Sobolev-type inequalities for a cubic-plus-quartic potential on the line

(a) A particle on the line has H = −d²/dx² + V with V = x⁴/4 + 9|x|³ (ħ²/2m = 1). E₀ is its lowest energy. Bound E₀ from below by integrals over the classically allowed region.
(b) As in (a), with V = 4x⁴ + 9|x|³.
(c) As in (a), with V = 9x⁴ + 9|x|³.

Bounds are rounded outwards (lower ones down, upper ones up), and integrals are rounded up. Gaps and percentages come from the rounded numbers as printed.

(a) The ground state has no node, so work among even states. By symmetry all formulas are written for x > 0.

On the line, a well −v binds with energy at most κ², where κ^(2p − 1) = Cₚ∫vᵖ, C₁ = 1/2, C₂ = 3/16 and C₃ = 5/36 (Keller's sharp form of Sobolev's inequality). V increases, so with μ = V(R) it is at least μ − v, where v = μ − V on |x| < R and 0 elsewhere.

With x = Rs, μ − V = a(1 − s⁴) + b(1 − s³), where a = R⁴/4 and b = 9R³. With Iₚ = ∫vᵖ over (0, R), E₀ ≥ μ − (2CₚIₚ)^(2/(2p − 1)).

I₁ = R(4a/5 + 3b/4) = R⁵/5 + 27R⁴/4. At R = 0.6, with each term rounded up, that is at most 0.0156 + 0.8748 = 0.8904, so E₀ ≥ (1/4)·0.6⁴ + 9·0.6³ − (0.8904)² > 1.183.

I₂ = R(32a²/45 + 27ab/20 + 9b²/14) = 2R⁹/45 + 243R⁸/80 + 729R⁷/14. At R = 0.9, with each term rounded up, that is at most 0.02 + 1.31 + 24.91 = 26.24, so E₀ ≥ (1/4)·0.9⁴ + 9·0.9³ − ((3/8)·26.24)^(2/3) > 2.133.

I₃ = R(128a³/195 + 113a²b/60 + 2781ab²/1540 + 81b³/140) = 2R¹³/195 + 339R¹²/320 + 225261R¹¹/6160 + 59049R¹⁰/140. At R = 1, with each term rounded up, that is at most 0.1 + 1.1 + 36.6 + 421.8 = 459.6, so E₀ ≥ 1/4 + 9 − ((5/18)·459.6)^(2/5) > 2.292.

Upper bound. The mean energy of any trial state is at least E₀. The state ψ = e^(−a²x²/2) has ⟨xⁿ⁺²⟩/⟨xⁿ⟩ = (n + 1)/(2a²) and ⟨x⟩ = 1/(√π·a), and kinetic energy a²/2. So ⟨H⟩ = a²/2 + 3/(16a⁴) + 9/(√π·a³), which has a minimum near a = 1.73, and a = 7/4 gives E₀ ≤ 49/32 + 48/2401 + 576/(343√π) < 2.499.

So 2.292 ≤ E₀ ≤ 2.499, a gap of 8.3% of the zero-point energy. Numerically (uncertified) E₀ ≈ 2.4837. On the same scale the lower bounds 1.183, 2.133 and 2.292 miss it by 52%, 14% and 7.7%, and the upper by 0.62%.

(b) With x = Rs, μ − V = a(1 − s⁴) + b(1 − s³), where a = 4R⁴ and b = 9R³.

I₁ = R(4a/5 + 3b/4) = 16R⁵/5 + 27R⁴/4. At R = 0.5, with each term rounded up, that is at most 0.1 + 0.4219 = 0.5219, so E₀ ≥ 4·0.5⁴ + 9·0.5³ − (0.5219)² > 1.102.

I₂ = R(32a²/45 + 27ab/20 + 9b²/14) = 512R⁹/45 + 243R⁸/5 + 729R⁷/14. At R = 0.8, with each term rounded up, that is at most 1.53 + 8.16 + 10.93 = 20.62, so E₀ ≥ 4·0.8⁴ + 9·0.8³ − ((3/8)·20.62)^(2/3) > 2.336.

I₃ = R(128a³/195 + 113a²b/60 + 2781ab²/1540 + 81b³/140) = 8192R¹³/195 + 1356R¹²/5 + 225261R¹¹/385 + 59049R¹⁰/140. At R = 0.9, with each term rounded up, that is at most 10.7 + 76.6 + 183.7 + 147.1 = 418.1, so E₀ ≥ 4·0.9⁴ + 9·0.9³ − ((5/18)·418.1)^(2/5) > 2.486.

Upper bound. The state ψ = e^(−a²x²/2) has ⟨xⁿ⁺²⟩/⟨xⁿ⟩ = (n + 1)/(2a²) and ⟨x⟩ = 1/(√π·a), and kinetic energy a²/2. So ⟨H⟩ = a²/2 + 3/a⁴ + 9/(√π·a³), which has a minimum near a = 1.85, and a = 9/5 gives E₀ ≤ 81/50 + 625/2187 + 125/(81√π) < 2.777.

So 2.486 ≤ E₀ ≤ 2.777, a gap of 11% of the zero-point energy. Numerically (uncertified) E₀ ≈ 2.7451. On the same scale the lower bounds 1.102, 2.336 and 2.486 miss it by 60%, 15% and 9.4%, and the upper by 1.2%.

(c) With x = Rs, μ − V = a(1 − s⁴) + b(1 − s³), where a = 9R⁴ and b = 9R³.

I₁ = R(4a/5 + 3b/4) = 36R⁵/5 + 27R⁴/4. At R = 0.5, with each term rounded up, that is at most 0.225 + 0.4219 = 0.6469, so E₀ ≥ 9·0.5⁴ + 9·0.5³ − (0.6469)² > 1.26.

I₂ = R(32a²/45 + 27ab/20 + 9b²/14) = 288R⁹/5 + 2187R⁸/20 + 729R⁷/14. At R = 0.8, with each term rounded up, that is at most 7.74 + 18.35 + 10.93 = 37.02, so E₀ ≥ 9·0.8⁴ + 9·0.8³ − ((3/8)·37.02)^(2/3) > 2.51.

I₃ = R(128a³/195 + 113a²b/60 + 2781ab²/1540 + 81b³/140) = 31104R¹³/65 + 27459R¹²/20 + 2027349R¹¹/1540 + 59049R¹⁰/140. At R = 0.9, with each term rounded up, that is at most 122 + 388 + 414 + 148 = 1072, so E₀ ≥ 9·0.9⁴ + 9·0.9³ − ((5/18)·1072)^(2/5) > 2.70.

Upper bound. The state ψ = e^(−a²x²/2) has ⟨xⁿ⁺²⟩/⟨xⁿ⟩ = (n + 1)/(2a²) and ⟨x⟩ = 1/(√π·a), and kinetic energy a²/2. So ⟨H⟩ = a²/2 + 27/(4a⁴) + 9/(√π·a³), which has a minimum near a = 1.96, and a = 2 gives E₀ ≤ 2 + 27/64 + 9/(8√π) = 155/64 + 9/(8√π) < 3.06.

So 2.70 ≤ E₀ ≤ 3.06, a gap of 12% of the zero-point energy. Numerically (uncertified) E₀ ≈ 3.019. On the same scale the lower bounds 1.26, 2.51 and 2.70 miss it by 58%, 17% and 11%, and the upper by 1.4%.